A moment bootstrap for the spinless t–V model on the chain at n = 1/2

Spinless fermions move on an infinite one-dimensional lattice. The bonds are j–(j+1). Each site has two bonds.

  H = Σ_bonds [−t T_ij + V q_i q_j],

with T_ij = c†_i c_j + h.c. and q_i = n_i − ½. Here t = 1 and V = −0.5. There are n = 1/2 fermions per site, and e is the ground-state energy per site. Which families of operators raise the lower bound on e most?

Bounds on e are rounded outwards (lower ones down, upper ones up), and a tiny safety margin can shift even round values. Gaps and percentages come from the rounded bounds.

For any operators O_a, the matrix ⟨O_a† O_b⟩ is positive semidefinite. The expectation values (moments) of a ground state averaged over the symmetries of H, particle–hole included, obey this. So the least energy of all symmetric moments that do, and that have the given density, is a lower bound, which a sum of squares certifies. The equation of motion
  [c_1, H] = −[c_0 + c_2] − 0.5 [q_0 + q_2] c_1
suggests which O to try.

Positive density matrices on single bonds, kept throughout, give e ≥ −0.87501. At that optimum the amplitudes g = ⟨c†_i c_j⟩ around a site have Σg² = 2 × 0.500² ≈ 0.500, above Pauli's limit ⟨n⟩(1 − ⟨n⟩) = 0.500 × 0.500 ≈ 0.250. Operators are taken from windows: those of radius 0 to 15, counted in bonds, around the sites 0 1 2 3 4 5 6 7 hold 8, 10, 12, 14, …, 36 and 38 sites. Taking as O every c_i and c†_i in the largest window gives −0.60301. With windows of radius 0, 1, 2, 3, 5, 8, 12 and 15 this bound is −0.61497, −0.61042, −0.60797, −0.60650, −0.60490, −0.60384, −0.60324 and −0.60301.

Upper bounds come from trial states. Uncorrelated sites, filled at random, have energy 0. A Hartree–Fock state with about equal densities on all sites gives e ≤ −0.58595. Matrix-product states of bond dimension 16 and 40 give e ≤ −0.58916 and −0.58923. A gap is the distance from a lower bound to −0.58923, relative to the energy 0.58923 gained over the uncorrelated sites.

Each round now tries every remaining family and keeps the best. One-site operators fill the window of radius 7, and the others that of radius 6, which has 19 bonds. Here a pair i, j is a bond; a triple i, j, k is any three connected sites; l is two bonds from i. Adjoints are included. The 6-site ρ is the density matrix of the sites 0 1 2 3 4 5. A ground state also has ⟨[H, O]⟩ = 0, which is tried for number-conserving O of low degree whose equation needs no new moments. Each entry is the rise of the rounded lower bound, in percent of the distance 0.01378 from −0.60301 to the upper bound, and 0 stands for anything under 0.05.
family | new moments at first | round 1 | round 2 | round 3 | round 4 | round 5 | round 6
{n_i, c†_i c_j} | 55 | 35.5 | 6.5 | 2.9 | 1.7 | kept | kept
c_i c_j | 18 | 0 | 0 | 0 | 0 | 0 | 0
q_i c_j | 54 | 66.8 | kept | kept | kept | kept | kept
q_i q_j | 18 | 0 | 0 | 0 | 0 | 0 | 0
c†_i c_j c_k | 93 | 2.6 | 12.0 | kept | kept | kept | kept
q_i q_j c_k | 93 | 0 | 10.8 | 2.6 | 0.9 | 0.4 | 0.2
c_i c_j c_k | 11 | 0 | 3.1 | 0.5 | 0 | 0 | 0
c†_i c_l | 34 | 0 | 0 | 0 | 0 | 0.7 | kept
c_i c_l | 18 | 0 | 0 | 0 | 0 | 0 | 0
6-site ρ | 112 | 57.1 | 9.1 | 5.8 | kept | kept | kept
⟨[H, O]⟩ = 0 | 0 | no equations | no equations | 0.1 | 0 | 0.7 | 0.2
Once q_i c_j is in, the gain from q_i q_j c_k grows from 0% to 10.8%. Once q_i c_j is in, the gain from c†_i c_j c_k grows from 2.6% to 12.0%. Most of what 6-site ρ offered in round 1 is also supplied by q_i c_j. Most of what {n_i, c†_i c_j} offered in round 1 is also supplied by q_i c_j.

In the ladder each row adds to those above it. The last columns are some uncertified means at one optimum. Sums and limits use their unrounded values.
added | moments | largest matrix | seconds for this solve alone | lower bound | gap | T_ij | q_i q_j | Σg² | Pauli's limit
bonds only | 2 | 2 | <0.1 | −0.87501 | 49% | 1.000 | −0.250 | 0.500 | 0.250
c_i | 20 | 38 | <0.1 | −0.60301 | 2.3% | 0.637 | −0.069 | 0.203 | 0.250
q_i c_j | 74 | 76 | <0.1 | −0.59381 | 0.78% | 0.632 | −0.077 | 0.200 | 0.250
c†_i c_j c_k | 213 | 130 | 0.4 | −0.59215 | 0.50% | 0.633 | −0.082 | 0.200 | 0.250
6-site ρ | 293 | 130 | 0.5 | −0.59135 | 0.36% | 0.633 | −0.084 | 0.201 | 0.250
{n_i, c†_i c_j} | 337 | 130 | 0.6 | −0.59111 | 0.32% | 0.634 | −0.086 | 0.201 | 0.250
c†_i c_l | 380 | 130 | 0.8 | −0.59101 | 0.30% | 0.634 | −0.086 | 0.201 | 0.250
⟨[H, O]⟩ = 0 | 380 | 130 | 0.5 | −0.59098 | 0.30% | 0.634 | −0.087 | 0.201 | 0.250
all the others at once | 624 | 184 | 1 | −0.59094 | 0.29% | 0.634 | −0.087 | 0.201 | 0.250

From the bound −0.59098 after round 6, leaving out c_i costs 0.00056; {n_i, c†_i c_j} costs 0.00037; 6-site ρ costs 0.00034; q_i c_j costs 0.00017; c†_i c_j c_k costs 0.00013; ⟨[H, O]⟩ = 0 costs 0.00003; c†_i c_l costs next to nothing.

Result: −0.59094 ≤ e ≤ −0.58923, a gap of 0.29%.